Ising sawtooth chain, with J₁, J₂, J₃ and h

Each cell of an infinite sawtooth chain has spins a and b, each ±1. A prime marks a spin of the previous cell, and a double prime one of the cell before that. The energy is the sum over cells of w = J₁aa′ + J₂(ab + ab′) + J₃bb″ − h(a + b). Bound the least energy per cell, E₀, over all sequences, for (J₁, J₂, J₃, h) = (3, 8, 7, 21), (3, −2, 1, 1) and (6, 2, 5, 8).

Write a cell (a, b) as U = ++, X = +−, Y = −+ or D = −−. A sequence is a walk v → v′ on 16 states, the last two cells, and w(x) is the cost of appending x. For any function u, u(v′) − u(v) telescopes, so E₀ ≥ min [w + u(v′) − u(v)] over all steps. Any cycle's mean cost is an upper bound, and the best u reaches the minimum mean cycle.

For (3, 8, 7, 21), no step is cheaper than appending U to XD, so E₀ ≥ −3 − 7 − 42 = −52. Let fₖ(v) = min [w + fₖ₋₁(v′)], with f₀ = 0, be the least cost of k steps from v.

v | w(U) | w(X) | w(Y) | w(D) | f₁ | f₂ | f₃ | f₄
UU | −16 | −4 | −12 | 32 | −16 | −36 | −70 | −100
UX | −32 | −20 | 4 | 48 | −32 | −66 | −96 | −114
UY | −22 | −10 | −6 | 38 | −22 | −42 | −76 | −106
UD | −38 | −26 | 10 | 54 | −38 | −72 | −102 | −120
XU | −30 | 10 | −26 | 46 | −30 | −48 | −68 | −102
XX | −46 | −6 | −10 | 62 | −46 | −76 | −94 | −114
XY | −36 | 4 | −20 | 52 | −36 | −52 | −72 | −106
XD | −52 | −12 | −4 | 68 | −52 | −82 | −100 | −120
YU | −16 | −4 | −12 | 32 | −16 | −36 | −70 | −100
YX | −32 | −20 | 4 | 48 | −32 | −66 | −96 | −114
YY | −22 | −10 | −6 | 38 | −22 | −42 | −76 | −106
YD | −38 | −26 | 10 | 54 | −38 | −72 | −102 | −120
DU | −30 | 10 | −26 | 46 | −30 | −48 | −68 | −102
DX | −46 | −6 | −10 | 62 | −46 | −76 | −94 | −114
DY | −36 | 4 | −20 | 52 | −36 | −52 | −72 | −106
DD | −52 | −12 | −4 | 68 | −52 | −82 | −100 | −120

Cutting the walk into free pieces of k steps gives E₀ ≥ min fₖ/k = −52, −41, −34, −30. Karp's algorithm finds the cycle (UYXX), which gives E₀ ≤ −51/2, leaving gaps of 28%, 17%, 9.1%, 4.8%. Gaps are relative to the full range of the energy per cell, from the minimum to the maximum mean cycle, 187/2. Take u = min [fₖ + (51/2)k] over k = 0 to 4. Then no excess Δ = w + u(v′) − u(v) + 51/2 is negative:

v | u | Δ(U) | Δ(X) | Δ(Y) | Δ(D)
UU | 0 | 19/2 | 2 | 19/2 | 32
UX | −39/2 | 17/2 | 0 | 77/2 | 62
UY | −4 | 15/2 | 0 | 39/2 | 42
UD | −51/2 | 17/2 | 0 | 101/2 | 74
XU | −9/2 | 0 | 41/2 | 0 | 101/2
XX | −25 | 0 | 39/2 | 30 | 163/2
XY | −21/2 | 0 | 41/2 | 12 | 125/2
XD | −31 | 0 | 39/2 | 42 | 187/2
YU | 0 | 19/2 | 2 | 19/2 | 32
YX | −39/2 | 17/2 | 0 | 77/2 | 62
YY | −4 | 15/2 | 0 | 39/2 | 42
YD | −51/2 | 17/2 | 0 | 101/2 | 74
DU | −9/2 | 0 | 41/2 | 0 | 101/2
DX | −25 | 0 | 39/2 | 30 | 163/2
DY | −21/2 | 0 | 41/2 | 12 | 125/2
DD | −31 | 0 | 39/2 | 42 | 187/2

Δ vanishes along XX → XU → UY → YX → XX, which repeats (UYXX), so E₀ = (−2J₂ − 2J₃ − h)/2 = −51/2. No other cycle ties. A cheapest fault, …(UYXX) UUXX (UYXX)…, pays 2 on UU → UX. Now vary h ≥ 0 alone. As E₀ is concave, certificates at the crossings and limits (not shown) prove the whole table.

a ground state | E₀ | range
(UYXX) | (−30 − h)/2 | 0 ≤ h ≤ 22
(UUXX) | −4 − h | 22 ≤ h ≤ 30
(U) | 26 − 2h | h ≥ 30

For (3, −2, 1, 1), no step is cheaper than appending U to XY, so E₀ ≥ −3 − 4 − 1 − 2 = −10.

v | w(U) | w(X) | w(Y) | w(D) | f₁ | f₂ | f₃ | f₄
UU | −2 | 2 | 2 | −2 | −2 | −6 | −10 | −16
UX | 2 | 6 | −2 | −6 | −6 | −12 | −16 | −20
UY | −8 | −4 | 8 | 4 | −8 | −10 | −16 | −20
UD | −4 | 0 | 4 | 0 | −4 | −8 | −14 | −16
XU | −4 | 4 | 0 | 0 | −4 | −8 | −10 | −16
XX | 0 | 8 | −4 | −4 | −4 | −14 | −16 | −20
XY | −10 | −2 | 6 | 6 | −10 | −12 | −16 | −20
XD | −6 | 2 | 2 | 2 | −6 | −10 | −14 | −16
YU | −2 | 2 | 2 | −2 | −2 | −6 | −10 | −16
YX | 2 | 6 | −2 | −6 | −6 | −12 | −16 | −20
YY | −8 | −4 | 8 | 4 | −8 | −10 | −16 | −20
YD | −4 | 0 | 4 | 0 | −4 | −8 | −14 | −16
DU | −4 | 4 | 0 | 0 | −4 | −8 | −10 | −16
DX | 0 | 8 | −4 | −4 | −4 | −14 | −16 | −20
DY | −10 | −2 | 6 | 6 | −10 | −12 | −16 | −20
DD | −6 | 2 | 2 | 2 | −6 | −10 | −14 | −16

So E₀ ≥ min fₖ/k = −10, −7, −16/3, −5. Karp's algorithm finds the cycle (UYXD), which gives E₀ ≤ −4, leaving gaps of 50%, 25%, 11%, 8.3%. Gaps are relative to the full range, 12. Take u = min [fₖ + 4k] over k = 0 to 4. Then no excess Δ = w + u(v′) − u(v) + 4 is negative:

v | u | Δ(U) | Δ(X) | Δ(Y) | Δ(D)
UU | 0 | 2 | 2 | 2 | 0
UX | −4 | 10 | 8 | 0 | 0
UY | −4 | 0 | 0 | 12 | 10
UD | −2 | 2 | 0 | 4 | 4
XU | 0 | 0 | 4 | 0 | 2
XX | −6 | 10 | 12 | 0 | 4
XY | −6 | 0 | 4 | 12 | 14
XD | −2 | 0 | 2 | 2 | 6
YU | 0 | 2 | 2 | 2 | 0
YX | −4 | 10 | 8 | 0 | 0
YY | −4 | 0 | 0 | 12 | 10
YD | −2 | 2 | 0 | 4 | 4
DU | 0 | 0 | 4 | 0 | 2
DX | −6 | 10 | 12 | 0 | 4
DY | −6 | 0 | 4 | 12 | 14
DD | −2 | 0 | 2 | 2 | 6

Δ vanishes along XD → DU → UY → YX → XD, which repeats (UYXD), so E₀ = −J₁ − J₃ = −4. The only other such cycle, (UDXY), shares no state with it, so there is no residual entropy. Now vary J₂ alone.

a ground state | E₀ | range
(U) | 2 + 2J₂ | J₂ ≤ −7/2
(UUXD) | (2J₂ − 3)/2 | −7/2 ≤ J₂ ≤ −5/2
(UYXD) | −4 | −5/2 ≤ J₂ ≤ 5/2
(UYXX) | (−3 − 2J₂)/2 | 5/2 ≤ J₂ ≤ 11/2
(X) | 4 − 2J₂ | J₂ ≥ 11/2

For (6, 2, 5, 8), no step is cheaper than appending U to XD, so E₀ ≥ −6 − 5 − 16 = −27.

v | w(U) | w(X) | w(Y) | w(D) | f₁ | f₂ | f₃ | f₄ | f₅ | f₆
UU | −1 | 1 | −5 | 5 | −5 | −18 | −27 | −44 | −53 | −62
UX | −5 | −3 | −1 | 9 | −5 | −24 | −37 | −46 | −55 | −68
UY | −13 | −11 | 7 | 17 | −13 | −18 | −35 | −48 | −57 | −66
UD | −17 | −15 | 11 | 21 | −17 | −32 | −49 | −58 | −67 | −80
XU | −11 | 11 | −15 | 15 | −15 | −28 | −33 | −50 | −63 | −72
XX | −15 | 7 | −11 | 19 | −15 | −34 | −43 | −52 | −65 | −78
XY | −23 | −1 | −3 | 27 | −23 | −28 | −41 | −50 | −67 | −76
XD | −27 | −5 | 1 | 31 | −27 | −42 | −55 | −60 | −77 | −90
YU | −1 | 1 | −5 | 5 | −5 | −18 | −27 | −44 | −53 | −62
YX | −5 | −3 | −1 | 9 | −5 | −24 | −37 | −46 | −55 | −68
YY | −13 | −11 | 7 | 17 | −13 | −18 | −35 | −48 | −57 | −66
YD | −17 | −15 | 11 | 21 | −17 | −32 | −49 | −58 | −67 | −80
DU | −11 | 11 | −15 | 15 | −15 | −28 | −33 | −50 | −63 | −72
DX | −15 | 7 | −11 | 19 | −15 | −34 | −43 | −52 | −65 | −78
DY | −23 | −1 | −3 | 27 | −23 | −28 | −41 | −50 | −67 | −76
DD | −27 | −5 | 1 | 31 | −27 | −42 | −55 | −60 | −77 | −90

So E₀ ≥ min fₖ/k = −27, −21, −55/3, −15, −77/5, −15. Karp's algorithm finds the cycle (UYXX), which gives E₀ ≤ −11, leaving gaps of 38%, 24%, 17%, 9.5%, 10%, 9.5%. Gaps are relative to the full range, 42. Take u = min [fₖ + 11k] over k = 0 to 6. Then no excess Δ = w + u(v′) − u(v) + 11 is negative:

v | u | Δ(U) | Δ(X) | Δ(Y) | Δ(D)
UU | 0 | 10 | 8 | 2 | 0
UX | −4 | 2 | 0 | 2 | 0
UY | −4 | 2 | 0 | 18 | 16
UD | −16 | 2 | 0 | 26 | 24
XU | −8 | 8 | 26 | 0 | 18
XX | −12 | 0 | 18 | 0 | 18
XY | −12 | 0 | 18 | 16 | 34
XD | −24 | 0 | 18 | 24 | 42
YU | 0 | 10 | 8 | 2 | 0
YX | −4 | 2 | 0 | 2 | 0
YY | −4 | 2 | 0 | 18 | 16
YD | −16 | 2 | 0 | 26 | 24
DU | −8 | 8 | 26 | 0 | 18
DX | −12 | 0 | 18 | 0 | 18
DY | −12 | 0 | 18 | 16 | 34
DD | −24 | 0 | 18 | 24 | 42

Δ vanishes along XX → XU → UY → YX → XX, which repeats (UYXX), so E₀ = (−2J₂ − 2J₃ − h)/2 = −11. Other cycles, such as (UDXY), (UYXD) and (UYXXYUDX), have no excess either. In all, 13 steps on 10 states lie on such cycles. The largest eigenvalue of their adjacency matrix is the root 1.2720 of x⁴ − x² − 1, whose logarithm, 0.241, is the residual entropy per cell. Now vary J₂ alone.

a ground state | E₀ | range
(U) | 2J₂ − 5 | J₂ ≤ −4
(UUXD) | J₂ − 9 | −4 ≤ J₂ ≤ −2
(UYXD) | −11 | −2 ≤ J₂ ≤ 2
(UYXX) | −9 − J₂ | 2 ≤ J₂ ≤ 20
(X) | 11 − 2J₂ | J₂ ≥ 20